A screened interlayer exciton

For layers 0.5 apart with screening length r₀ = 1, the attraction is modelled as v = ∫₀^∞ e^(−t) dt/√(r² + 0.25 + t²). In excitonic units the relative motion in the continuum plane has H = −½∇² + V, with V = −v. Enclose E, the second level with angular momentum m = 2.

Bounds are rounded outwards (lower ones down, upper ones up), and coefficients so as to lower each tangent and raise the parabola. Gaps and percentages come from the printed numbers.

On radial functions, with measure r dr, H = −½(d²/dr² + (1/r)d/dr) + 2/r² + V. Near 0, v ≈ 1.184, and far out v ≈ 1/r − 1.125/r³. Since V ≥ −1/r, the Coulomb level with one node, n = 7/2, gives E ≥ −1²/(2·3.5²) = −2/49. V is convex in 1/r, so it lies above its tangent at r = 13, −0.00094 − 0.9815/r. Hence E ≥ −0.00094 − 0.9815²/(2·3.5²) ≥ −0.04027. V is concave in r², so it lies below the parabola −0.05982 + 0.00003184r² that touches at r = 25. Its frequency is ω = √0.00006368, so E ≤ −0.05982 + 5ω ≤ −0.01992.

Some values, each from the unrounded v:
r | r·v | V | tangent | parabola
0.5 | 0.478 | −0.956 | −1.96 | −0.0598
2 | 0.859 | −0.430 | −0.492 | −0.0597
4 | 0.948 | −0.237 | −0.246 | −0.0593
9 | 0.987 | −0.110 | −0.110 | −0.0572
10 | 0.990 | −0.0990 | −0.0991 | −0.0566
20 | 0.997 | −0.0499 | −0.0500 | −0.0471
30 | 0.999 | −0.0333 | −0.0337 | −0.0312
40 | 0.999 | −0.0250 | −0.0255 | −0.00888
90 | 1.00 | −0.0111 | −0.0118 | 0.198

Temple's E ≥ ⟨H⟩ − variance/(ρ − ⟨H⟩) needs a floor ρ under all but two levels of m = 2. The tangent at r = 20, with n = 9/2, gives −0.00028 − 0.9919²/(2·4.5²) ≥ −0.02458. That is used as ρ.

Lehmann's and Ritz's bounds from r² (1 + αr)exp(−αr), with a geometric sequence of α chosen afresh in each row. The moments (uncertified) are Ritz's, and the variance is that of the mixture with the highest Temple bound. Gaps are relative to the binding at the best upper bound.
functions | first α | ratio | ⟨r⟩ | ⟨v⟩ | variance | lower | upper | gap/binding | seconds, given the α
2 | 0.24 | 2 | 17.5 | 0.0752 | 1.4e-5 | −0.03984 | −0.03883 | 0.026 | 0.007
3 | 0.24 | 2 | 17.4 | 0.0759 | 3.3e-6 | −0.03907 | −0.03884 | 0.0059 | 0.007
4 | 0.3 | 1.3 | 17.0 | 0.0763 | 2.0e-6 | −0.03898 | −0.03884 | 0.0036 | 0.008
6 | 0.3 | 1.2 | 17.3 | 0.0752 | 1.4e-7 | −0.0389042 | −0.0388947 | 2.4e-4 | 0.01
9 | 0.2 | 1.3 | 17.4 | 0.0751 | 2.6e-9 | −0.03889615 | −0.03889600 | 3.9e-6 | 0.01
13 | 0.1 | 1.3 | 17.4 | 0.0751 | 2.8e-10 | −0.038896050 | −0.038896030 | 5.1e-7 | 0.02

So −0.038896050 ≤ E ≤ −0.038896030. Half of the variance comes from r < 2.0 with two functions, and from r < 1.3 with 13. Relative to the binding energy, the earlier lower bounds fall short of the best upper one by 4.9% (Coulomb) and 3.5% (tangent).

Some low levels:
m, level | tangent | parabola | lower | upper
0, 1 | −0.593 | −0.313 | −0.436789 | −0.436788
1, 1 | −0.1819 | −0.1138 | −0.166059 | −0.166058
0, 2 | −0.1819 | −0.0541 | −0.120280 | −0.120277
2, 1 | −0.0765 | −0.0541 | −0.074544 | −0.074543
1, 2 | −0.0765 | −0.0308 | −0.067691 | −0.067686
0, 3 | −0.0765 | −0.01992 | −0.054583 | −0.054582
So 2p lies at least 0.0457 below 2s, with which 1/r makes it degenerate. The first two s levels' upper bounds give binding energies in the ratio 3.6, against 9 for 1/r.